Lowest level of a polyomino of 15 squares with repulsive and attractive walls

· · · A · ·
· · · B C ·
· · D E F G
H I J K L ·
· M N · O ·

In the union of these 15 unit squares, a particle has the energy ∫|∇ψ|² + ∮αψ², so that ∂ψ/∂n + αψ = 0 on the boundary. Here α = −0.5 along the right of N and the left of O; and α = 3 on every other wall. Bound the lowest eigenvalue λ, in the continuum, and decide its sign. How does λ respond to a change of one wall?

Bounds are rounded outwards (lower ones down, upper ones up). Gaps come from the printed numbers.

A constant ψ gives λ ≤ (3×22 − 0.5×2)/15 = 13/3. Along a straight run of squares, the energy per unit probability is at least the lowest level of an interval with the same length and end coefficients.

direction | runs | length | α at the ends | level ≥
along x | A | 1 | 3, 3 | 3.906
along x | BC | 2 | 3, 3 | 1.421
along x | DEFG | 4 | 3, 3 | 0.455
along x | HIJKL | 5 | 3, 3 | 0.308
along x | MN | 2 | −0.5, 3 | −0.096
along x | O | 1 | −0.5, 3 | 0.536
along y | ABEK, CFLO | 4 | 3, 3 | 0.455
along y | DJN | 3 | 3, 3 | 0.741
along y | G, H | 1 | 3, 3 | 3.906
along y | IM | 2 | 3, 3 | 1.421

No square's two runs are cheaper than N's, so slicing gives λ ≥ 0.645.

From above, try a piecewise bilinear ψ with these corner values:

 ·  ·  ·  0  0  ·  ·
 ·  ·  ·  2  4  1  ·
 ·  ·  2  8 16  6  0
 0  2  7 20 19  6  0
 0  3 13 12  9  4  ·
 ·  1  4  6  3  1  ·

Summed over A to O, ∫|∇ψ|² = (64 + 672 + 736 + 1024 + 492 + 816 + 216 + 40 + 436 + 418 + 514 + 766 + 484 + 348 + 204)/6 = 1205 and ∫ψ² = (112 + 2352 + 1996 + 3580 + 9156 + 5376 + 432 + 76 + 1618 + 6244 + 8356 + 3616 + 1222 + 2928 + 750)/36 = 7969/6. The integral of ψ² is 123 where α = −0.5 and 1024/3 where α = 3. So λ ≤ 13005/7969 ≤ 1.632.

Hersch's method gives each shared edge its own number p, and adds p∫ψ² over that edge to the energy on one side and −p∫ψ² on the other, which changes nothing in total. Each square then separates into intervals with these Robin coefficients at their ends (α at walls), and λ is at least the lowest square's level. The table gives each interval's two coefficients and its ground state, with rounded constants and coordinates measured within the square, and adds up the exact levels, each rounded down.

square | x ends: ground state | y ends: ground state | level ≥
A | (3, 3): sin(1.98x + 0.58) | (−1.65, 3): sinh(1.61(1−y) + 0.60) | 3.906 − 2.595 = 1.311
B | (3, 0.26): sin(1.34x + 0.42) | (−0.86, 1.65): sinh(0.708(1−y) + 0.46) | 1.800 − 0.502 = 1.298
C | (−0.26, 3): sin(0.995(1−x) + 0.32) | (−0.61, 3): sin(0.556(1−y) + 0.18) | 0.989 + 0.308 = 1.297
D | (3, −0.48): sin(0.759x + 0.25) | (−0.4, 3): sin(0.856(1−y) + 0.28) | 0.576 + 0.732 = 1.308
E | (0.48, 0.32): cos(0.863x − 0.51) | (−0.08, 0.86): cos(0.748y + 0.11) | 0.744 + 0.559 = 1.303
F | (−0.32, 1.65): sin(0.741(1−x) + 0.42) | (0.23, 0.61): cos(0.870y − 0.26) | 0.549 + 0.756 = 1.305
G | (−1.65, 3): sinh(1.61(1−x) + 0.60) | (3, 3): sin(1.98y + 0.58) | −2.595 + 3.906 = 1.311
H | (3, −1.65): sinh(1.61x + 0.60) | (3, 3): sin(1.98y + 0.58) | −2.595 + 3.906 = 1.311
I | (1.65, −0.88): sinh(0.739x + 0.48) | (0.3, 3): sin(1.36(1−y) + 0.43) | −0.547 + 1.853 = 1.306
J | (0.88, 0.3): cos(1.01x − 0.72) | (−0.06, 0.4): cos(0.532y + 0.11) | 1.014 + 0.283 = 1.297
K | (−0.3, 0.11): cosh(0.488(1−x) + 0.23) | (3, 0.08): sin(1.24y + 0.39) | −0.238 + 1.543 = 1.305
L | (−0.11, 3): sin(1.12(1−x) + 0.36) | (0.38, −0.23): sin(0.244y + 0.57) | 1.246 + 0.059 = 1.305
M | (3, −0.57): sin(0.627x + 0.21) | (3, −0.3): sin(0.958y + 0.31) | 0.393 + 0.918 = 1.311
N | (0.57, −0.5): sinh(0.458x + 1.1) | (3, 0.06): sin(1.23y + 0.39) | −0.211 + 1.513 = 1.302
O | (−0.5, 3): sin(0.732(1−x) + 0.24) | (3, −0.38): sin(0.878y + 0.28) | 0.536 + 0.770 = 1.306

Hence λ ≥ 1.297, set by C and J. Subdividing tightens this. Each row below uses the optimal p on its grid for the lower bound, and Rayleigh–Ritz with piecewise biquadratic functions for the upper one. The best trial state's kinetic energy is 0.921. Graded parts grow as 1:3:5:… from both ends.

parts per side | numbers p | functions | lower | upper | gap/kinetic energy | time
1 | 18 | 85 | 1.304 | 1.397 | 10% | 5 ms
2 equal | 96 | 289 | 1.344 | 1.388 | 4.8% | 10 ms
4 graded | 432 | 1057 | 1.369 | 1.382 | 1.4% | 30 ms
8 graded | 1824 | 4033 | 1.3773 | 1.3806 | 0.36% | 0.1 s
16 graded | 7488 | 15745 | 1.37959 | 1.38042 | 0.090% | 0.4 s

The attraction is too weak to pull λ below zero, which slicing is the first to prove.

With a single wall changed, the same two methods give these enclosures of λ, for seven of the 20 walls.

wall | α | lower | upper
left of O | −0.5 → 0 | 1.395 | 1.397
right of N | −0.5 → 0 | 1.426 | 1.428
top of HI | 3 → 0 | 1.229 | 1.232
bottom of G | 3 → 0 | 1.344 | 1.346
right of A | 3 → 0 | 1.366 | 1.368
right of LO | 3 → 0 | 1.066 | 1.070
right of G | 3 → 0 | 1.373 | 1.375